Densest packings on the ABC-stacked triangular lattice that avoid given separations

The infinite ABC-stacked triangular lattice consists of the integer points (x, y, z) with x − y ≡ z mod 3, with metric R² = x² + xy + y² + 4z². Each site has an occupation n = 0 or 1. Pairs fall into symmetry classes, and no two particles may form a pair of an excluded class.

class | R² | example | pairs per site
1 | 3 | (0,0,0) to (1,1,0) | 3
2 | 5 | (0,0,0) to (1,0,1) | 3
5 | 11 | (0,0,0) to (2,1,1) | 6
6 | 12 | (0,0,0) to (2,2,0) | 3
7 | 17 | (0,0,0) to (1,3,1), Δz = ±1 | 6
7′ | 17 | (0,0,0) to (0,1,2), Δz = ±2 | 3

Bound the greatest density θ of this hard-core gas, over all configurations, when the excluded classes are {1, 2, 5}, {1, 2, 5, 6}, {1, 2, 5, 6, 7} or {1, 2, 5, 6, 7, 7′}.

An inequality that holds in every state of a small cluster can be averaged over all the cluster's symmetry images. That makes it a linear constraint on θ = ⟨n⟩ in any configuration, periodic or not. Below, a, b, c, … are the values on a cluster's sites, in order, and brackets give the classes of their pairs.

Excluding {1, 2, 5}.
On the pair a (0,0,0), b (1,1,0) [excluded], ⟨(1−a)(1−b)⟩ = 1 − 2θ ≥ 0. Hence θ ≤ 1/2.
On the equilateral triangle a (2,−1,0), b (0,0,0), c (1,1,0) [all pairs excluded], only one particle fits, so 1 − 3θ ≥ 0. Hence θ ≤ 1/3.
On the tetrahedron a (2,−1,0), b (0,0,0), c (1,1,0), d (1,0,1) [all pairs excluded], only one particle fits, so 1 − 4θ ≥ 0. Hence θ ≤ 1/4.
With particles only at (0,0,0), with periods (2,0,−1), (2,−2,1), (0,2,1) (4-site cell, space group R-3m), θ = 1/4 is attained.

Excluding {1, 2, 5, 6}.
On a (2,−1,0), b (−2,1,0), c (0,3,0), d (1,0,1), e (−1,1,1), f (0,2,1) [all pairs excluded], only one particle fits, so 1 − 6θ ≥ 0. Hence θ ≤ 1/6.
With particles only where 2x + z ≡ 0 mod 6 (6-site cell, space group C2/m), θ = 1/6 is attained.

Excluding {1, 2, 5, 6, 7}. The bound θ ≤ 1/6 still holds.
With the same packing, θ = 1/6 is attained.

Excluding {1, 2, 5, 6, 7, 7′}.
On a (2,−1,0), b (0,0,0), c (3,0,0), d (1,1,0), e (−1,2,0), f (2,2,0), g (0,3,0), k (2,−2,1), l (0,−1,1), m (3,−1,1), o (1,0,1), p (4,0,1), r (−1,1,1), s (2,1,1), t (0,2,1), u (3,2,1), v (−2,3,1), w (1,3,1), β (−1,4,1), γ (1,−1,2), ζ (2,0,2), η (0,1,2), κ (3,1,2), ξ (1,2,2), π (−1,3,2), add these lines, whose means follow the arrows:
  γ + κ + π − (a + b + c + d + e + f + g) − 2(k + l + m + p + r + u + v + w + β) − 3(o + s + t) − 6(ζ + η + ξ) → −49θ
  5(dm + dr + dw) + 3(oξ + sη + tζ) + 2(kζ + lη + pζ + uξ + vη + βξ) − (al + bk + cu + eβ + fp + gv) − 2(as + bt + co + eo + ft + gs) − 3(mγ + mκ + rγ + rπ + wκ + wπ) → 0, in a further class 3, with R² = 8
  2(ks + lt + op + ov + sβ + tu) − (ae + af + bc + bg + cg + ef + mt + ow + rs + γξ + ζπ + ηκ) → 0, in a further class 4, with R² = 9
  3(aη + bζ + cξ + eξ + fζ + gη) − 6(dγ + dκ + dπ) → 0, in a further class 8, with R² = 20
  aξ + bξ + cη + eζ + fη + gζ − (aκ + bπ + cγ + eγ + fπ + gκ) → 0, in a further class 10, with R² = 23
Over 285 allowed states the least sum is −6, so 6 − 49θ ≥ 0. Hence θ ≤ 6/49.
With particles only at (0,0,0), (3,0,0), (0,3,0), with periods (5,0,−1), (5,−5,1), (0,5,1) (25-site cell, space group R32), θ = 3/25, which is 3/1225 short.

excluded classes | sites in the largest cluster that the bound uses | upper bound | packing's density | gap relative to that density
{1, 2, 5} | 4 | 1/4 | 1/4 | 0
{1, 2, 5, 6} | 6 | 1/6 | 1/6 | 0
{1, 2, 5, 6, 7} | 6 | 1/6 | 1/6 | 0
{1, 2, 5, 6, 7, 7′} | 25 | 6/49 | 3/25 | 2.0%